Anticommutation bounds for Ising bonds with mixed axes in a field on a ring of 3 diamonds

With Pauli matrices X, Y, Z on 9 sites, H is the sum of
−2XᵢXⱼ on i–j = 1–2, 1–3, 1–8, 1–9, 2–4, 3–4, 4–5, 4–6, 5–7, 6–7, 7–8, 7–9
−2ZᵢZⱼ on i–j = 2–3, 5–6, 8–9
−Zᵢ on every site
Bound its lowest eigenvalue E₀.

Bounds, including those on the stars' eigenvalues, are rounded outwards (lower ones down, upper ones up). Percentages come from the printed bounds.

The 24 terms alone give E₀ ≥ −15×2 − 9×1 = −39. If strings P anticommute in pairs, (Σ cP)² = Σ c². Split H into such groups, and add up their minima:
  −2X₁X₂ − Z₂ ≥ −√5
  −2X₁X₃ − Z₁ ≥ −√5
  −2X₁X₈ − Z₈ ≥ −√5
  −2X₁X₉ − Z₉ ≥ −√5
  −2X₂X₄ − 2Z₂Z₃ ≥ −√8
  −2X₃X₄ − Z₃ ≥ −√5
  −2X₄X₅ − Z₅ ≥ −√5
  −2X₄X₆ − Z₄ ≥ −√5
  −2X₅X₇ − 2Z₅Z₆ ≥ −√8
  −2X₆X₇ − Z₆ ≥ −√5
  −2X₇X₈ − Z₇ ≥ −√5
  −2X₇X₉ − 2Z₈Z₉ ≥ −√8
So E₀ ≥ −9×√5 − 3×√8 ≥ −28.610.

Or split H into stars, each with the field on a site and half of each of its bonds. Their lowest eigenvalues are at least −4.124 for {1,4,7} and −2.829 for {2,3,5,6,8,9}, so E₀ ≥ −29.346.

From above, take a stabilizer state with X₁X₂ = X₁X₃ = X₁X₈ = X₁X₉ = X₂X₄ = X₄X₅ = X₄X₆ = X₅X₇ = +1. Then X₃X₄ = X₁X₂·X₁X₃·X₂X₄ = +1, X₆X₇ = X₄X₅·X₄X₆·X₅X₇ = +1, X₇X₈ = X₁X₂·X₁X₈·X₂X₄·X₄X₅·X₅X₇ = +1 and X₇X₉ = X₁X₂·X₁X₉·X₂X₄·X₄X₅·X₅X₇ = +1. The other 12 terms average 0, as each anticommutes with one of these (Z₂Z₃ with X₁X₂, Z₅Z₆ with X₄X₅, Z₈Z₉ with X₁X₈, Z₁ with X₁X₂, Z₂ with X₁X₂, Z₃ with X₁X₃, Z₄ with X₂X₄, Z₅ with X₄X₅, …). So E₀ ≤ −12×2 = −24.

Diagonalization certifies −26.10740 ≤ E₀ ≤ −26.10739. Relative to that upper bound, the groups are 9.6% off, the stars 12% and the stabilizer state 8.1%. A moment bound minimizes ⟨H⟩ requiring only ⟨O†O⟩ ≥ 0, for O in the span of 1 and:
  the 27 single Paulis (17 moments after symmetry): E₀ ≥ −31.078, 19% off
  the 24 terms, knowing only which anticommute (Lovász): E₀ ≥ −28.302, 8.4% off
  the terms, with their true products (25 moments): E₀ ≥ −27.302, 4.6% off
  + all strings on a site or bond (143 moments, 0.3 s): E₀ ≥ −26.128, 0.079% off
  + products of touching terms (172 moments, 0.3 s): E₀ ≥ −26.1152, 0.030% off
  + products of any two terms (378 moments, 6 s): E₀ ≥ −26.1075, <0.001% off

Uncertified means of each type of term:
term | Lovász | last relaxation | a ground state
XX | 0.848 | 0.894 | 0.894
ZZ | 0.530 | 0.326 | 0.326
Z | 0.530 | 0.300 | 0.300